Whole electrons as constraints: NF⁺ as its bond stretches, (11e, 8o)

The bond length is set to r = 1.17, 2, 2.3 and 2.9 Å. At each point H is the Coulomb Hamiltonian of 11 electrons in the 8 active orbitals of a ²B₁ CASSCF/cc-pVDZ solution, with 2 inner orbitals (2 a₁) kept full. This finite model is defined by its integrals in double precision, and its lower bounds say nothing about the continuum.

The active orbitals are rotated to diagonalize their Löwdin population on one side of the bond, A (N), assigned to A if that exceeds ½, and made natural within each side. At 2.9 Å, A has orbitals 1, 2, 3 and 4 of these (C2v labels):
1 (a₁): N 2sσ
2 (b₁): N 2pπ
3 (b₂): N 2pπ
4 (a₁): N 2pσ
5 (a₁): F 2sσ
6 (b₁): F 2pπ
7 (a₁): F 2pσ
8 (b₂): F 2pπ

E(r) is H's lowest doublet eigenvalue, in millihartree (mEh) from −153.445 hartree, and the stretching energy is E(2.9 Å) − E(1.17 Å). Do the density-matrix lower bounds share out fractions of an electron, and what does it buy to forbid that?

Energy bounds are rounded outwards (lower ones down, upper ones up). The gaps and percentages that follow come from the printed numbers.

⟨H⟩ is linear in the one- and two-electron density matrices (the moments), so its minimum under conditions that every state obeys is a lower bound, here certified in interval arithmetic. The minimizing moments are called the optimum. With annihilators a, occupations n = a†a and their total N, ⟨B†B⟩ ≥ 0 for any linear combination B of monomials aa (D), a†a† (Q) or a†a (G). For aaa (T1) or a†aa (T2), the three-electron terms cancel in ⟨B†B + BB†⟩ ≥ 0. With S_z = S = 1/2, the sum rules are ⟨X(N↑ − 6)⟩ = ⟨X(N↓ − 5)⟩ = ⟨XS₊⟩ = 0 for X = 1 or a†a.

A count K, meaning a sum of occupations with integer coefficients, has integer eigenvalues, so ⟨(K − j)(K − j − 1)⟩ ≥ 0 for every whole j. This cut is linear in the moments. It says that if ⟨K⟩ has the fractional part f, then K's variance is at least f(1 − f), where G only asks for 0.

Full CI gives a numerically exact trial state Ψ, and a stretching energy of 170.821 mEh. Each lower bound below is followed by its gap to the trial energy, as a share of that. N_A counts the active electrons on A, and is listed by its mean and variance (rounded and uncertified). A ! marks a variance that no state could have.
r | E ≤ | N_A in Ψ | E ≥ by DQG | its N_A | E ≥ by DQG+T1+T2 | its N_A
1.17 Å | −0.078 | 4.470, 0.601 | −8.10 (4.7%) | 4.476, 0.582 | −0.608 (0.31%) | 4.470, 0.598
2 Å | 143.75 | 4.175, 0.170 | 108.5 (21%) | 4.301, 0.107 ! | 127.07 (9.8%) | 4.283, 0.107 !
2.3 Å | 159.837 | 4.073, 0.071 | 125.5 (20%) | 4.261, 0.042 ! | 139.3 (12%) | 4.257, 0.036 !
2.9 Å | 170.743 | 4.008, 0.008 | 131.6 (23%) | 4.238, 0.004 ! | 143.3 (16%) | 4.237, 0.002 !
So at 2.9 Å, DQG and DQG+T1+T2 share the charge between the sides as no state or mixture of states could.

At 2.9 Å, Ψ has the leading weights |21102221⟩ 0.971, |01122221⟩ 0.020, |21112211⟩ 0.0083, |21012212⟩ 0.00070 (digits are occupations), and the mean occupations 1.96, 1.00, 1.00, 0.05, 2.00, 2.00, 1.99, 1.00. The DQG optimum has 1.94, 0.95, 0.95, 0.41, 2.00, 1.45, 1.94, 1.37. A search over coefficients 0 and ±1 now adds, at first one at a time, cuts that are violated by over 0.001 (n with no arrow counts both spins). Each line describes the optimum under the cuts above it, only the first few are shown, and a sum marked ≈ was taken before rounding. From DQG, each line's cut is the best of up to six tried, except an opening one for N_A.

From DQG, where E ≥ 131.6:
K = N_A = n₁ + n₂ + n₃ + n₄ has the mean 1.940 + 0.946 + 0.946 + 0.406 ≈ 4.238 and, from its terms' variances and covariances, the variance 0.113 + 0.051 + 0.051 + 0.272 + 2(−0.008 − 0.008 − 0.089 + 0.050 − 0.093 − 0.093) ≈ 0.004, below 0.238×0.762 = 0.181 (in Ψ, 4.008 and 0.008). Imposing ⟨(K − 4)(K − 5)⟩ ≥ 0 gives E ≥ 164.12, with 83% of the gap closed.
K = n₁↑ + n₅↑ + n₆↑ + n₈↑ − n₁↓ − n₅↓ − n₆↓ has the mean 0.315 and the variance 0.185, below 0.315×0.685 = 0.216 (in Ψ, 0.334 and 0.222). Imposing ⟨K(K − 1)⟩ ≥ 0 gives E ≥ 164.26, with 83% of the gap closed so far.
K = n₁↓ + n₅↓ + n₈↓ − n₁↑ − n₅↑ has the mean 0.700 and the variance 0.173, below 0.700×0.300 = 0.210 (in Ψ, 0.667 and 0.222). Imposing ⟨K(K − 1)⟩ ≥ 0 gives E ≥ 165.07, with 86% of the gap closed so far.
K = n₁↑ + n₆↑ + n₈↑ − n₁↓ has the mean 1.319 and the variance 0.188, below 0.319×0.681 = 0.217 (in Ψ, 1.334 and 0.222). Imposing ⟨(K − 1)(K − 2)⟩ ≥ 0 gives E ≥ 166.31, with 89% of the gap closed so far.

From DQG+T1+T2, where E ≥ 143.3:
K = N_A = n₁ + n₂ + n₃ + n₄ has the mean 4.237 and the variance 0.002, below 0.237×0.763 = 0.181 (in Ψ, 4.008 and 0.008). Imposing ⟨(K − 4)(K − 5)⟩ ≥ 0 gives E ≥ 170.713, with 99.9% of the gap closed.

At 2 Å, the orbitals are 1 [N 2sσ, a₁], 2 [N 2pπ, b₁], 3 [N 2pπ, b₂], 4 [N 2pσ, a₁], 5 [F 2sσ, a₁], 6 [F 2pπ, b₁], 7 [F 2pσ, a₁] and 8 [F 2pπ, b₂], with the first 4 on A. Ψ has the leading weights |21102221⟩ 0.609, |21012212⟩ 0.175, |21112211⟩ 0.161, |21022202⟩ 0.012, and the mean occupations 1.97, 1.01, 0.80, 0.40, 2.00, 1.99, 1.63, 1.21. The DQG optimum has 1.95, 0.96, 0.80, 0.59, 1.99, 1.85, 1.45, 1.40.

From DQG, where E ≥ 108.5:
K = N_A = n₁ + n₂ + n₃ + n₄ has the mean 1.951 + 0.964 + 0.798 + 0.589 ≈ 4.301 and, from its terms' variances and covariances, the variance 0.091 + 0.045 + 0.169 + 0.288 + 2(−0.013 − 0.027 − 0.046 + 0.004 − 0.031 − 0.129) ≈ 0.107, below 0.301×0.699 = 0.210 (in Ψ, 4.175 and 0.170). Imposing ⟨(K − 4)(K − 5)⟩ ≥ 0 gives E ≥ 118.5, with 28% of the gap closed.
K = n₂ + n₆ has the mean 2.883 and the variance 0.088, below 0.883×0.117 = 0.103 (in Ψ, 3.000 and 0.001). Imposing ⟨(K − 2)(K − 3)⟩ ≥ 0 gives E ≥ 118.6, with 29% of the gap closed so far.
K = n₁↑ + n₄↓ + n₅ + n₇ has the mean 4.649 and the variance 0.214, below 0.649×0.351 = 0.228 (in Ψ, 4.762 and 0.188). Imposing ⟨(K − 4)(K − 5)⟩ ≥ 0 gives E ≥ 118.7, with 29% of the gap closed so far.
K = n₁↑ + n₂↓ − n₁↓ has the mean 0.103 and the variance 0.082, below 0.103×0.897 = 0.092 (in Ψ, 0.119 and 0.106). Imposing ⟨K(K − 1)⟩ ≥ 0 gives E ≥ 118.8, with 29% of the gap closed so far.

From DQG+T1+T2, where E ≥ 127.07:
K = N_A = n₁ + n₂ + n₃ + n₄ has the mean 4.283 and the variance 0.107, below 0.283×0.717 = 0.203 (in Ψ, 4.175 and 0.170). Imposing ⟨(K − 4)(K − 5)⟩ ≥ 0 gives E ≥ 133.94, with 41% of the gap closed.

The lower bounds after up to 46 such cuts each (at most 12 a round), with the share of each gap that the cut for N_A alone closes, and that all of them close (– if the search found none violated by over 0.001 at the start, or there was no gap):
r | DQG and cuts | N_A alone | all cuts | DQG+T1+T2 and cuts | N_A alone | all cuts
1.17 Å | −8.02 (4.6%) | – | 1.0% | −0.608 (0.31%) | – | –
2 Å | 119.1 (14%) | 28% (E ≥ 118.5) | 30% | 133.94 (5.7%) | 41% (E ≥ 133.94) | 41%
2.3 Å | 149.07 (6.3%) | 65% (E ≥ 147.79) | 69% | 158.195 (0.96%) | 92% (E ≥ 158.195) | 92%
2.9 Å | 166.40 (2.5%) | 83% (E ≥ 164.12) | 89% | 170.713 (0.018%) | 99.9% (E ≥ 170.713) | 99.9%

At 2.9 Å, DQG with cuts (56 s, the whole search included) is tighter than DQG+T1+T2 without (15 s). In this orbital space the stretching energy is at least 131.6 − (−0.078) = 131.678 mEh by DQG, and at least 170.713 − (−0.078) = 170.791 by DQG+T1+T2 and cuts.